Is Seidl's plan optimal for three particles with a Gaussian repulsion?

On a continuous line, the unit cells from x = 0 to 8 have constant densities ρ = A 0.05, B 0.25, C 0.5, D 0.7, E 0.7, F 0.5, G 0.25, H 0.05. Pairs at distance d repel with w = exp(−d²/6.25). V is the least mean repulsion of any plan, a joint distribution of the 3 positions with density ρ.

Bounds on V are rounded outwards (lower ones down, upper ones up), and percentages come from the printed numbers. Numbers after “at least” are rounded down, and those after “within” up, as is the constant κ.

With ∫xρ = 12 and ∫x²ρ = 55.20, the mean d² of a pair is at most (55.20 − 144/3) = 7.20, which would need a fixed centre of mass. As w is falling and convex in d², V ≥ 0.948.

The running totals of ρ are 0.05, 0.3, 0.8, 1.5, 2.2, 2.7, 2.95, 3. Seidl's plan puts particles where they reach t, t + 1 and t + 2, for t uniform in (0, 1), moving linearly through
t | positions | repulsion, at the unrounded positions
0 | 0, 3.29, 4.71 | 0.928
0.05 | 1, 3.36, 4.79 | 1.233
0.2 | 1.6, 3.57, 5 | 1.416
0.3 | 2, 3.71, 5.2 | 1.522
0.5 | 2.4, 4, 5.6 | 1.522
0.7 | 2.8, 4.29, 6 | 1.522
0.8 | 3, 4.43, 6.4 | 1.416
0.95 | 3.21, 4.64, 7 | 1.233
1 | 3.29, 4.71, 8 | 0.928
Integrating over t gives V ≤ 1.405502. The plan would be optimal if w were convex in d, but w is concave below d ≈ 1.77. The tangent at d = 2.81 stays under w down to 0, and using it on that stretch makes w convex and gives V ≥ 1.276015. The two differ because neighbours come within 1.43.

A plan on cell centres becomes a continuous one, with the same distances, when all particles slide together across their cells. This one gives V ≤ 1.428:
probability | cells | d | repulsion, rounded
0.05 | ADF | 3, 5, 2 | 0.237 + 0.018 + 0.527 = 0.782
0.05 | BDF | 2, 4, 2 | 0.527 + 0.077 + 0.527 = 1.131
0.2 | BEE | 3, 3, 0 | 0.237 + 0.237 + 1.000 = 1.474
0.2 | CDF | 1, 3, 2 | 0.852 + 0.237 + 0.527 = 1.616
0.2 | CEF | 2, 3, 1 | 0.527 + 0.237 + 0.852 = 1.616
0.05 | CEG | 2, 4, 2 | 0.527 + 0.077 + 0.527 = 1.131
0.05 | CEH | 2, 5, 3 | 0.527 + 0.018 + 0.237 = 0.782
0.2 | DDG | 0, 3, 3 | 1.000 + 0.237 + 0.237 = 1.474

For a lower bound, take any plan and round each coordinate up or down at random, independently and without bias, to a mesh of spacing h. That adds a variance of h²/6 on average, so if w″ ≤ κ the repulsion rises by at most κh²/6 for each pair, or κh²/2 in all. Here w″ peaks at d² = 9.375, and κ = 0.143 suffices. Whatever the plan, each cell's weight goes equally to its ends, giving node occupations m. So for any potential u on the nodes, the rounded plan costs at least the mesh bound, Σmu + min(repulsion − Σu), minimized over all their configurations. For h = 1, with an optimal u rounded:
x = 0, 1, 2, 3, 4, 5, 6, 7, 8: m = 0.025, 0.15, 0.375, 0.6, 0.7, 0.6, 0.375, 0.15, 0.025; u = 0, 0.241, 0.691, 1.176, 1.318, 1.176, 0.691, 0.241, 0
Rounded down, Σmu is 2.9243 and the minimum is −1.5695, with particles at 0, 3 and 5.

Finer meshes, with upper bounds from sliding plans across cells of side h (the best of which stands for V in gap/V), give
h | nodes | mesh bound | κh²/2, rounded up | V ≥ | V ≤ | gap/V | time
1 | 9 | 1.354 | 0.072 | 1.282 | 1.428 | 11% | 0.01 s
1/2 | 17 | 1.374 | 0.018 | 1.356 | 1.392 | 2.6% | 0.01 s
1/4 | 33 | 1.3792 | 0.0045 | 1.3747 | 1.3842 | 0.69% | 0.02 s
1/8 | 65 | 1.38078 | 0.00112 | 1.37966 | 1.38200 | 0.17% | 0.06 s
1/16 | 129 | 1.38113 | 0.00028 | 1.38085 | 1.38143 | 0.042% | 0.3 s
1/32 | 257 | 1.381228 | 0.000070 | 1.381158 | 1.381297 | 0.010% | 2 s

In the finest mesh plan, particles can coincide, and the centre of mass has variance 0.21, against 0.38 in Seidl's. A particle's mean distance to its nearest neighbour, by its cell, is (uncertified)
cell | A | B | C | D | E | F | G | H
Seidl's plan | 2.82 | 2.04 | 1.57 | 1.47 | 1.47 | 1.57 | 2.04 | 2.82
mesh plan | 3.05 | 2.71 | 1.63 | 0.80 | 0.80 | 1.63 | 2.71 | 3.05

The best of these bounds are 1.381158 ≤ V ≤ 1.381297, so Seidl's plan is too high by at least 1.7%. Changing the range in w = exp(−d²/s), and taking the better of the mesh h = 1/16 and the bounds from Seidl's plan:
s | V ≥ | V ≤ | Seidl's plan | which is
1 | 0.1489 | 0.1490 | 0.1490 | optimal, as the tangent at d = 1.13 leaves w unchanged at all its distances
2.25 | 0.58860 | 0.58926 | 0.58926 | within 0.12%, but not proved optimal
16 | 2.0684 | 2.0689 | 2.1338 | too high by at least 3.1%
56.25 | 2.6645 | 2.6648 | 2.7029 | too high by at least 1.4%